Three strictly correlated electrons in a row of two Gaussian dots

On a continuous line, the density ρ is a sum of normalized peaks, with weights 2 for exp(−x²) and 1 for exp(−(x − 4)²). Pairs at distance d repel with w = exp(−d/5)/d. V is the least mean repulsion of any plan, a joint distribution of the three positions with density ρ.

Bounds on the repulsion are rounded outwards (lower ones down, upper ones up), but the terms of a sum to the nearest. Gaps come from the printed numbers.

Let N(x) be the mean number to the left of x. For falling, convex w, Seidl's plan is optimal (Colombo, De Pascale and Di Marino): draw t uniformly from (0, 1), and put the electrons where N(x) = t, t + 1 and t + 2. It keeps the count in every interval as steady as whole numbers allow. Here the electrons' territories meet at x = 0.00 and 2.08.

To bound its energy, cut t into K equal slices. Since w is convex, a pair's mean repulsion in a slice is at least w at its mean distance (Jensen), and at most the chord of w there, drawn across all distances that the positions' ranges allow (w at the least, if they are unbounded). For K = 5, with the chords from unrounded positions:
t | ranges of the positions | mean positions | repulsion ≥ | ≤
0 to 0.2 | −∞ to −0.91, 0.00 to 0.18, 2.08 to 3.40 | −1.24, 0.09, 3.02 | 0.5763 + 0.1001 + 0.1899 ≥ 0.866 | 1.321
0.2 to 0.4 | −0.91 to −0.60, 0.18 to 0.37, 3.40 to 3.82 | −0.739, 0.273, 3.624 | 0.8071 + 0.0958 + 0.1527 ≥ 1.055 | 1.123
0.4 to 0.6 | −0.60 to −0.37, 0.37 to 0.60, 3.82 to 4.18 | −0.479, 0.479, 4.000 | 0.8618 + 0.0912 + 0.1404 ≥ 1.093 | 1.156
0.6 to 0.8 | −0.37 to −0.18, 0.60 to 0.91, 4.18 to 4.60 | −0.273, 0.739, 4.376 | 0.8071 + 0.0849 + 0.1328 ≥ 1.024 | 1.092
0.8 to 1 | −0.18 to 0.00, 0.91 to 2.08, 4.60 to ∞ | −0.0891, 1.2341, 4.9898 | 0.5800 + 0.0713 + 0.1256 ≥ 0.776 | 1.051

Averaging over the slices, with the last upper bound standing for V in gap/V:
K | V ≥ | V ≤ | gap/V | time
1 | 0.942 | no bound | – | <0.01 s
2 | 0.944 | 2.109 | 120% | 0.01 s
5 | 0.9628 | 1.1486 | 19% | 0.02 s
20 | 0.9714 | 0.9888 | 1.8% | 0.06 s
100 | 0.97248 | 0.97385 | 0.14% | 0.3 s
500 | 0.972568 | 0.972705 | 0.014% | 2 s

The dual certificate is the Kantorovich potential u, whose slope at x is the leftward force from the other electrons when one is at x. With u(−∞) = 0, uncertified and from unrounded positions:
x | ρ | N(x) | the others | u′ | u
−1.5 | 0.12 | 0.034 | 0.0, 2.7 | 0.456 | 0.621
−1 | 0.42 | 0.157 | 0.1, 3.3 | 0.795 | 0.926
−0.5 | 0.88 | 0.480 | 0.5, 4.0 | 1.119 | 1.419
0.5 | 0.88 | 1.521 | −0.5, 4.0 | −1.013 | 1.479
1 | 0.42 | 1.843 | −0.1, 4.7 | −0.692 | 1.038
1.5 | 0.12 | 1.966 | 0.0, 5.3 | −0.354 | 0.784
2 | 0.031 | 1.998 | 0.0, 6.0 | −0.184 | 0.656
2.5 | 0.062 | 2.017 | −1.7, 0.0 | −0.193 | 0.548
3 | 0.21 | 2.079 | −1.2, 0.1 | −0.147 | 0.464
3.5 | 0.44 | 2.240 | −0.8, 0.2 | −0.121 | 0.398
4 | 0.56 | 2.500 | −0.5, 0.5 | −0.107 | 0.341
4.5 | 0.44 | 2.760 | −0.2, 0.8 | −0.096 | 0.291
5 | 0.21 | 2.921 | −0.1, 1.2 | −0.087 | 0.245
5.5 | 0.059 | 2.983 | 0.0, 1.7 | −0.079 | 0.203

Moving the peaks, with their shapes fixed (K = 200):
centres | V ≥ | V ≤
0, 2 | 1.49435 | 1.49495
0, 3 | 1.13333 | 1.13384
0, 6 | 0.83836 | 0.83903
0, 8 | 0.78621 | 0.78691